Choosing moments to bound the energy of a C₁₈H₁₂ hydrocarbon with two hexagons and two heptagons in the Hubbard model

The molecule is C₁₈H₁₂, with the SMILES C1=Cc2ccc3c4c(ccc(c24)C=C1)C=CC=C3. Its 18 carbons, numbered in that order, have one π orbital each, and the 21 bonds are 1–2–…–12, 13–14, 15–16–17–18, 1–14, 3–12, 6–18, 7–12, 8–15 and 11–13. The Hamiltonian is H = −t Σ hᵢⱼ + U Σ nᵢ↑nᵢ↓, where hᵢⱼ = Σσ (c†ᵢσ cⱼσ + h.c.) hops along a bond. Here t = 1 and U = 3, so energies are in units of t.

E₀ is the lowest energy of this finite lattice model with 18 π electrons. Which of 10 families of constraints raise a lower bound on it most?

Bounds are rounded outwards (lower ones down, upper ones up), and in the table of candidates, shares between 1.5% and 2% are rounded down. Unless stated otherwise, gaps and percentages come from the printed numbers.

The Hückel levels are −2.517, −2, −1.848, −1.552, −1.414, −1.170, −1, −0.765, 0, 0.287, 0.689, 0.765, 1, 1.414, 1.782, 1.848, 2 and 2.481, so 18 free electrons close a shell below a gap of 0.287, at a total of −24.53. With the interaction, the best determinant found, which breaks spin symmetry with |n↑ − n↓| up to 0.61, gives E₀ ≤ −11.787, and a matrix-product state of bond dimension 200 gives E₀ ≤ −13.791. Their difference, 2.004, serves as the correlation energy.

A ground state makes the matrix ⟨A†B⟩ positive semidefinite for A, B in any list of operators, and has ⟨A†(Σnᵢ − 18)⟩ = 0, so the least ⟨H⟩ under these conditions is a lower bound. The first list has 1, cᵢσ, nᵢ, nᵢ↑nᵢ↓, cᵢ↑cᵢ↓, the spins Sᵢ and their adjoints. Averaging over spin rotations and the four permutations of the atoms that preserve H leaves 312 unknown moments, and the bound is −24.485. No state has the optimal moments found. They make atom 1 empty, single and double with probabilities p₀ = 0.000, p₁ = 1.000 and p₂ = 0.000, for which Cauchy–Schwarz limits √(⟨h₁₂⟩² + ⟨h₁,₁₄⟩²) to √(8p₁)(√p₀ + √p₂) = 0.00, yet they have √(1.587² + 0.952²) = 1.85.

At atom 3 the equations of motion are
  [c₃↑, H] = −c₂↑ − c₄↑ − c₁₂↑ + 3n₃↓c₃↑,
  [n₃↓c₃↑, H] = 3n₃↓c₃↑ − (n₃↓c₂↑ − S⁻₃c₂↓ + c†₂↓c₃↑c₃↓) − (n₃↓c₄↑ − S⁻₃c₄↓ + c†₄↓c₃↑c₃↓) − (n₃↓c₁₂↑ − S⁻₃c₁₂↓ + c†₁₂↓c₃↑c₃↓).
They suggest some of these 10 candidates, each taken together with adjoints, spin-rotated images and i ↔ j:
- Hubbard operators: nᵢ↓cᵢ↑ on the 18 atoms
- bond hops: c†ᵢσ cⱼσ′ on the 21 bonds
- bond pairs: cᵢσ cⱼσ′ on the 21 bonds
- spin-dressed electrons: Sᶻᵢcⱼ↑ + S⁻ᵢcⱼ↓ on the 21 bonds
- charge-dressed electrons: nᵢcⱼ↑ on the 21 bonds
- spin-3/2 operators: S⁺ᵢcⱼ↓ on the 21 bonds
- spin twists: Sᵢ×Sⱼ on the 21 bonds
- distant spin dressings: Sᶻᵢcₖ↑ + S⁻ᵢcₖ↓ on the 30 pairs i, k two bonds apart
- two-site density matrices: ρ ⪰ 0 on the 21 bonds
- three-site density matrices: ρ ⪰ 0 on the 30 connected triples

Each round tries every candidate left. The table gives the share of the remaining gap that it closes, and the best is kept. A row ends when its family is kept, and too large means over 3500 moments. Nothing tried in round 4 reaches 2%, so we stop there. Figures for sets whose bounds aren't printed use unrounded values.

candidate | round 1 | round 2 | round 3 | round 4
Hubbard operators | 85%
bond hops | 74% | 0% | 6% | 1%
bond pairs | 44% | 0% | 0% | 0%
spin-dressed electrons | 0% | 50%
charge-dressed electrons | 53% | 15% | 1.9% | too large
spin-3/2 operators | 0% | 0% | 10% | 0%
spin twists | 0% | 0% | 7% | 1%
distant spin dressings | 0% | 25% | 29%
two-site density matrices | 29% | 0% | <0.1% | <0.1%
three-site density matrices | 62% | 11% | 12% | 1%

round | added | moments | largest block | seconds for the kept set | E₀ ≥ | gap/correlation energy
1 | Hubbard operators | 434 | 10 | 0.1 | −15.437 | 82%
2 | spin-dressed electrons | 987 | 21 | 0.8 | −14.621 | 41%
3 | distant spin dressings | 2438 | 36 | 7.1 | −14.384 | 30%

The spin-dressed electrons work together with the Hubbard operators: they raise the bound by under 0.001 in round 1, but by 0.816 in round 2. Once the Hubbard operators are in, the gain from bond hops falls from 7.901 to under 0.001. Leaving one family out of the final set multiplies its gap by 18 (Hubbard operators), 2.1 (spin-dressed electrons) and 1.40 (distant spin dressings).

Here are some uncertified moments of the optima found, beside the symmetry-averaged trial state's. Spin correlations are left out where the energy needn't fix them yet.

moment | round 1 | round 2 | round 3 | trial state
⟨n₁⟩ | 1.000 | 0.998 | 0.998 | 0.995
⟨n₂⟩ | 0.999 | 0.996 | 0.996 | 0.991
⟨n₃⟩ | 0.999 | 1.001 | 1.002 | 1.006
⟨n₄⟩ | 1.003 | 1.008 | 1.007 | 1.015
⟨n₇⟩ | 0.999 | 0.994 | 0.995 | 0.986
⟨n₁↑n₁↓⟩ | 0.112 | 0.122 | 0.125 | 0.131
⟨n₂↑n₂↓⟩ | 0.104 | 0.117 | 0.122 | 0.126
⟨n₃↑n₃↓⟩ | 0.130 | 0.145 | 0.150 | 0.164
⟨n₄↑n₄↓⟩ | 0.114 | 0.129 | 0.136 | 0.153
⟨n₇↑n₇↓⟩ | 0.126 | 0.142 | 0.150 | 0.161
⟨h₁₂⟩ | 1.161 | 1.203 | 1.226 | 1.370
⟨h₁,₁₄⟩ | 1.076 | 1.003 | 0.975 | 0.822
⟨h₂₃⟩ | 0.970 | 0.919 | 0.907 | 0.739
⟨h₃₄⟩ | 1.010 | 1.038 | 1.052 | 1.168
⟨h₃,₁₂⟩ | 0.901 | 0.897 | 0.885 | 0.915
⟨h₄₅⟩ | 1.202 | 1.180 | 1.188 | 1.097
⟨h₇,₁₂⟩ | 0.997 | 1.030 | 1.073 | 1.049
⟨S₁·S₂⟩ | – | −0.395 | −0.370 | −0.418
⟨S₁·S₁₄⟩ | – | −0.292 | −0.245 | −0.153
⟨S₂·S₃⟩ | – | −0.251 | −0.204 | −0.111
⟨S₃·S₄⟩ | – | −0.291 | −0.251 | −0.276
⟨S₃·S₁₂⟩ | – | −0.210 | −0.156 | −0.154
⟨S₄·S₅⟩ | – | −0.354 | −0.316 | −0.247

With the multipliers checked in interval arithmetic, the families kept give −14.384 ≤ E₀ ≤ −13.791. For other values of U, here is the bracket with the first list and Hubbard operators, and the share of it that one more family closes.

U | 1 | 2 | 4 | 8 | 16
E₀ ≤ | −20.256 | −16.681 | −11.433 | −6.457 | −3.339
E₀ ≥ | −20.713 | −17.778 | −13.551 | −8.822 | −4.973
bond hops | 0% | 0% | 0% | 0% | 0%
bond pairs | 0% | 0% | 0% | 0% | 0%
spin-dressed electrons | 42% | 48% | 48% | 51% | 56%
charge-dressed electrons | 11% | 13% | 15% | 17% | 15%
spin-3/2 operators | 0% | 0% | 0% | 0% | 0%
spin twists | 0% | 0% | 0% | 0% | 0%
distant spin dressings | 32% | 28% | 22% | 17% | 10%
two-site density matrices | 0% | 0% | 0% | 0% | 0%
three-site density matrices | 5% | 8% | 13% | 23% | 33%